Stability against breakup of charges (+3, +2, −2, −2) of masses (1.5, 1.5, 1, 1)

Four point charges move in continuous three-dimensional space, with H = Σ pᵢ²/2mᵢ + Σᵢ<ⱼ qᵢqⱼ/rᵢⱼ and ħ = 1. Particles 1 to 4 have charges +3, +2, −2, −2 and masses 1.5, 1.5, 1, 1. E is the bottom of the spectrum, at zero total momentum, with identical particles symmetric in space. Labels such as 13 name groups of particles. Is there a bound state, and by how much?

All bounds are rounded outwards (lower ones down, upper ones up), with T and the required −V rounded up. Percentages come from the printed numbers and, except the first trial function's, are rounded down.

By the HVZ theorem the continuum starts at the lowest breakup into two fragments. A trial energy proves binding only against lower bounds on those. A fragment with no attraction counts as 0, and a pair with attraction −g/r and ν = 1/mᵢ + 1/mⱼ has −g²/(2ν). Triples are bounded below by a verified local energy (Barta) or by their pairs. Upper bounds come from Gaussians or from their own breakups. Rounded outwards:
13, 14: g = 6, ν = 5/3, energy −10.8
23, 24: g = 4, ν = 5/3, energy −4.8
123, 124: [−10.8127, −10.8000], not shown to be below its pair 13
134: [−14.0508, −14.0163], at least 29% below its pair 13
234: [−5.0494, −5.0187], at least 4.5% below its pair 23

The breakups, up to symmetry, are:
fragments | their charges | energy
13 + 24 | +1, 0 | −15.6
134 + 2 | −1, +2 | [−14.0508, −14.0163]
123 + 4 | +3, −2 | [−10.8127, −10.8000]
234 + 1 | −2, +3 | [−5.0494, −5.0187]
12 + 34 | +5, −4 | 0
The lowest is 13 + 24.

A first trial function is exp(−Σ aᵢⱼrᵢⱼ²), with a₁₃ = a₁₄ = 2.1, a₂₃ = a₂₄ = 0.34 and the rest zero. Its kinetic energy is (3/2)Σaν ≈ (3/2)(2 × 2.1 × 5/3 + 2 × 0.34 × 5/3) ≈ 12.20. Each ⟨1/r⟩ is √(8/(πΩ)), where Ω is the pair's resistance in a network of conductances aᵢⱼ: Ω₁₂ = 1.709, Ω₁₃ = Ω₁₄ = 0.4430, Ω₂₃ = Ω₂₄ = 1.676, Ω₃₄ = 0.8197. The potential energy is 6 × 1.221 − 12 × 2.398 − 8 × 1.233 + 4 × 1.763 ≈ −24.26. The total, about −12.06, is 23% short of −15.6000.

Sums of such Gaussians, symmetrized and with every aᵢⱼ locally optimized as a random search adds terms, under a growing cap on their widths, give in ball arithmetic the upper bounds U. Margins are relative, and rounded down.
Gaussians | U | margin below −15.6000 | seconds
1 | −13.61 | −12.8% | 0.03
3 | −15.47 | −0.834% | 0.08
8 | −16.22 | 3.97% | 0.3
20 | −16.4454 | 5.41% | 1.0
60 | −16.4913 | 5.71% | 3.0
200 | −16.4950 | 5.73% | 15

U first passes −15.6000 with eight Gaussians. The system is bound, by at least 0.895. A separate splitting of H into triples gives E ≥ −18.052, so the binding energy is at most 2.46.

In the last trial state (⟨1/r⟩ is rounded so as to raise the energy, and ⟨r⟩ is uncertified):
pairs | qᵢqⱼ | ⟨1/r⟩ | ⟨r⟩ | ⟨r⟩ of the pair alone
12 | +6 | 1.2553 | 1.00 | –
13, 14 | −6 | 2.7439 | 0.608 | 0.417
23, 24 | −4 | 1.7226 | 0.870 | 0.625
34 | +4 | 1.5469 | 0.867 | –
Its potential energy is thus V ≤ −32.988, and its kinetic energy is found to be T ≤ 7.5028/m₁ + 2.4224/m₂ + 4.9392/m₃ + 4.9392/m₄. For other masses the same state, best dilated, gives E ≤ −V²/(4T). That proves binding if it's below each breakup whose fragments don't have opposite charges, since a 1/r tail binds any that do. For example:
change | T | E ≤ | those breakups ≥ | verdict
m₁ × 0.8 | 17.746 | −15.330 | −14.619 (13 + 24) | bound
m₁ × 1.25 | 15.495 | −17.557 | −16.540 (13 + 24) | bound
m₂ × 0.8 | 16.899 | −16.098 | −15.164 (13 + 24) | bound
m₂ × 1.25 | 16.173 | −16.821 | −16.018 (13 + 24) | bound
m₃ × 0.8 | 17.730 | −15.344 | −14.974 (14 + 23) | bound
m₃ × 1.25 | 15.508 | −17.542 | −17.073 (13 + 24) | bound
m₃ and m₄ × 0.8 | 18.965 | −14.344 | −13.566 (13 + 24) | bound
m₃ and m₄ × 1.25 | 14.520 | −18.736 | −17.728 (13 + 24) | bound
At the original masses it's enough that −V ≥ 32.084 > √(4 × 16.496 × 15.6000). The repulsions add up to at most 13.72 and can only raise thresholds, so they could all be 6.5% stronger.

Suppose that only one level of the trial state's symmetry lay below ρ = −15.6000, which isn't proved. With the state's variance of 4.81 and ρ − U ≥ 0.895, Temple's inequality would give E ≥ −16.49502 − 4.81/0.895 ≥ −21.87, no better than −18.052. A further calculation, which weights the residual by the inverse kinetic energy (Lehmann and Goerisch), would give −16.49981. Without the hypothesis, this shows only that some level lies between that value and ρ.